Proving the ground-state spin of a seven-site cluster with 10 bonds as the repulsion varies

The seven sites have one orbital each, and the 10 bonds are 1–2–3–4–5–6, 1–4, 1–6, 3–5, 3–6 and 3–7. The Hamiltonian is H = −t Σ hᵢⱼ + U Σ nᵢ↑nᵢ↓ + V Σ (nᵢ − 1)(nⱼ − 1), where hᵢⱼ = Σσ (c†ᵢσ cⱼσ + h.c.) hops along a bond. Here t = 1 and V = 3 on the bonds, so energies are in units of t.

E(S) is the finite model's lowest energy with five electrons and total spin S. Which spin is lowest at each point of 6 ≤ U ≤ 24?

Lower bounds are rounded down, intervals where the spin is proved are rounded inwards, and those that contain a crossing outwards. Percentages come from the printed intervals.

The one-electron levels are −3.176, −0.766, −0.528, 0, 0.408, 1.471 and 2.591, so five free electrons leave an open shell, with one in the orbital at −0.528. Values on a grid prove nothing in between, but each E is a minimum of functions linear in U, and so is concave. It therefore lies above the chord through any two lower bounds, between their points, and below the straight line ⟨H(U)⟩ of any one trial state, whose slope is that state's number of doubly occupied sites. The lower bounds below come from verified Cholesky factorizations (the numbers of multiplets are 490 for S = 1/2 and 224 for S = 3/2; 0.7 s in all), and the lines from the lowest state at each point, rounded upwards.

U | E(1/2) ≥ | line above E(1/2) | E(3/2) ≥ | line above E(3/2) | other spins ≥
6 | −11.3284 | −21.8944 + 1.7611U | −6.8442 | −10.8028 + 0.6598U | −3.0820
10 | −5.4878 | −13.703 + 0.8216U | −5.0249 | −7.7113 + 0.2687U | −3.0820
12 | −4.5961 | −7.4024 + 0.2339U | −4.6036 | −6.5663 + 0.1636U | −3.0820
12.8 | −4.4348 | −6.6754 + 0.1751U | −4.4839 | −6.2356 + 0.1369U | −3.0820
14 | −4.2947 | −5.6585 + 0.0975U | −4.3385 | −5.8383 + 0.1072U | −3.0820
16 | −4.1301 | −5.2439 + 0.0697U | −4.1591 | −5.3597 + 0.0751U | −3.0820
18 | −4.0093 | −4.9522 + 0.0524U | −4.0302 | −5.0268 + 0.0554U | −3.0820
20 | −3.9168 | −4.7335 + 0.0409U | −3.9332 | −4.7831 + 0.0426U | −3.0820
21.8 | −3.8503 | −4.5781 + 0.0334U | −3.8643 | −4.6141 + 0.0344U | −3.0820
24 | −3.7846 | −4.4253 + 0.0268U | −3.7969 | −4.4517 + 0.0273U | −3.0820

The lines above E(1/2) from U = 6 and 10 meet at U ≈ 8.71889, at a height of −6.5396. The nearest rival chord, under E(3/2), is at −5.6076 there and clears both ends too, so S = 1/2 on that whole interval. Between U = 10 and 12, the chord under E(3/2) minus the line −13.703 + 0.8216U above E(1/2) goes from 0.4621 to −0.7598, which gives S = 1/2 from 10 up to 10.756. Between U = 12 and 10, the chord under E(1/2) minus the line −6.5663 + 0.1636U above E(3/2) goes from 0.0070 to −0.5575, which gives S = 3/2 from 12 down to 11.98. The points were chosen one at a time, each near the middle of a long stretch that was still open. Using every interval's chords and the lines from its two ends, they decide this much:

point added | proved | share of the range left open
6 and 24 | S = 1/2 on (6, 8.81); S = 3/2 on (23.97, 24) | 84%
16 | S = 1/2 on (6, 9); S = 3/2 on (15.96, 16.87) and (23.26, 24) | 74%
12 | S = 1/2 on (6, 9.23); S = 3/2 on (12, 12.14), (15.33, 16.87) and (23.26, 24) | 69%
20 | S = 1/2 on (6, 9.23); S = 3/2 on (12, 12.14), (15.33, 17.28), (18.67, 21.49) and (21.94, 24) | 43%
14 | S = 1/2 on (6, 9.23); S = 3/2 on (12, 12.54), (13.02, 17.28), (18.67, 21.49) and (21.94, 24) | 28%
10 | S = 1/2 on (6, 11.65); S = 3/2 on (11.98, 12.54), (13.02, 17.28), (18.67, 21.49) and (21.94, 24) | 15%
18 | S = 1/2 on (6, 11.65); S = 3/2 on (11.98, 12.54), (13.02, 21.49) and (21.94, 24) | 7.0%
12.8 | S = 1/2 on (6, 11.65); S = 3/2 on (11.98, 21.49) and (21.94, 24) | 4.3%
21.8 | S = 1/2 on (6, 11.65); S = 3/2 on (11.98, 24) | 1.8%

The doublet and the quartet cross somewhere in 11.65 ≤ U ≤ 11.98. At U = 12 their lines' slopes are 0.2339 and 0.1636, so raising U favours the quartet.